The transverse-field Ising model on a 7-site fragment of the face-centred cubic lattice, at Γ = 1

With Pauli matrices on 7 sites, H = C − Γ Σ Xᵢ and C = Σ J ZᵢZⱼ over 10 bonds:
J = −1 on 1–2, 1–3, 1–4, 2–4, 2–7, 3–4, 3–7, 4–5, 4–6, 4–7
Bound the lowest energy E₀.

Bounds are rounded outwards (lower ones down, upper ones up), and the values g(b) are rounded down before they are summed. Errors come from the printed bounds.

C is least, −10, in 2 configurations, such as all up. So −10 − 7×1 = −17 ≤ E₀ ≤ −10. Give each site half of its bonds' energy, of size at most ½Σ|J|. Xᵢ anticommutes with that, so E₀ ≥ −2×√(1² + 0.5²) − 4×√(1² + 1.5²) − √(1² + 3²) ≥ −12.610.

No off-diagonal element is positive, so E₀ ≥ min Hψ/ψ over configurations, for any ψ > 0 (Barta). Take ψ = r^(C/2) with r = 0.692. If flipping site i raises C by 2bᵢ, then Hψ/ψ = Σ g(bᵢ) with g(b) = −b/2 − 0.692ᵇ, which is at least −3.11 at b = 6, −2.23 at 4, −1.832 at 3, −1.479 at 2, −1.192 at 1, −1 at 0, −0.946 at −1, −1.089 at −2, −1.518 at −3, −2.361 at −4, −6.107 at −6. The worst configuration at each value of C:
C | configurations | down spins of the worst | Hψ/ψ
−10 | 2 | {} | g(6) + 4g(3) + 2g(1) ≥ −12.822
−8 | 4 | {5} | g(4) + 4g(3) + g(1) + g(−1) ≥ −11.696
−6 | 2 | {5,6} | 4g(3) + g(2) + 2g(−1) ≥ −10.699
−4 | 8 | {1} | g(4) + g(3) + 4g(1) + g(−3) ≥ −10.348
−2 | 26 | {1,5} | g(3) + g(2) + 3g(1) + g(−1) + g(−3) ≥ −9.351
0 | 36 | {4,5} | 5g(1) + g(−1) + g(−4) ≥ −9.267
2 | 30 | {4} | 4g(1) + 2g(−1) + g(−6) ≥ −12.767
4 | 16 | {1,4} | g(1) + 5g(−1) + g(−4) ≥ −8.283
6 | 4 | {2,3,4} | 4g(−1) + g(−2) + 2g(−3) ≥ −7.909
So Barta's bound is E₀ ≥ −12.822.

The eigenvector certifies −11.61045 ≤ E₀ ≤ −11.61044. It has mean X ≈ 0.44, and weight ≈ 0.63 on the 2 minima of C. Optimized Barta and Rayleigh bounds, with sizes counted after symmetry, and errors from that upper end relative to the 1.61044 that it gains below −10:
  log ψ ∝ C (1 parameter): −12.814 (75%) and −11.478 (8.2%)
  a weight per bond (3 parameters): −12.326 (44%) and −11.517 (5.8%)
  + ZᵢZⱼ at distance 2 (6 parameters): −11.776 (10%) and −11.568 (2.6%)
  + any function of each bᵢ (11 parameters): −11.6161 (0.35%) and −11.61006 (0.024%)
Minimizing ⟨H⟩ subject only to ⟨O†O⟩ ≥ 0 needs no enumeration. It gives −11.794 (11%; 21 moments) with O spanned by 1 and single Paulis, −11.794 (11%; 32 moments) with bond ZZ too and −11.6203 (0.61%; 92 moments) with all bond strings.

The two simple lower bounds at other fields, each retuned:
Γ | anticommutation ≥ | r | Barta ≥ | E₀ ≤
0.25 | −10.22 | 0.533 | −10.43 | −10.10
3 | −23.75 | 0.846 | −23.45 | −22.11
10 | −70.92 | 0.95 | −70.66 | −70.26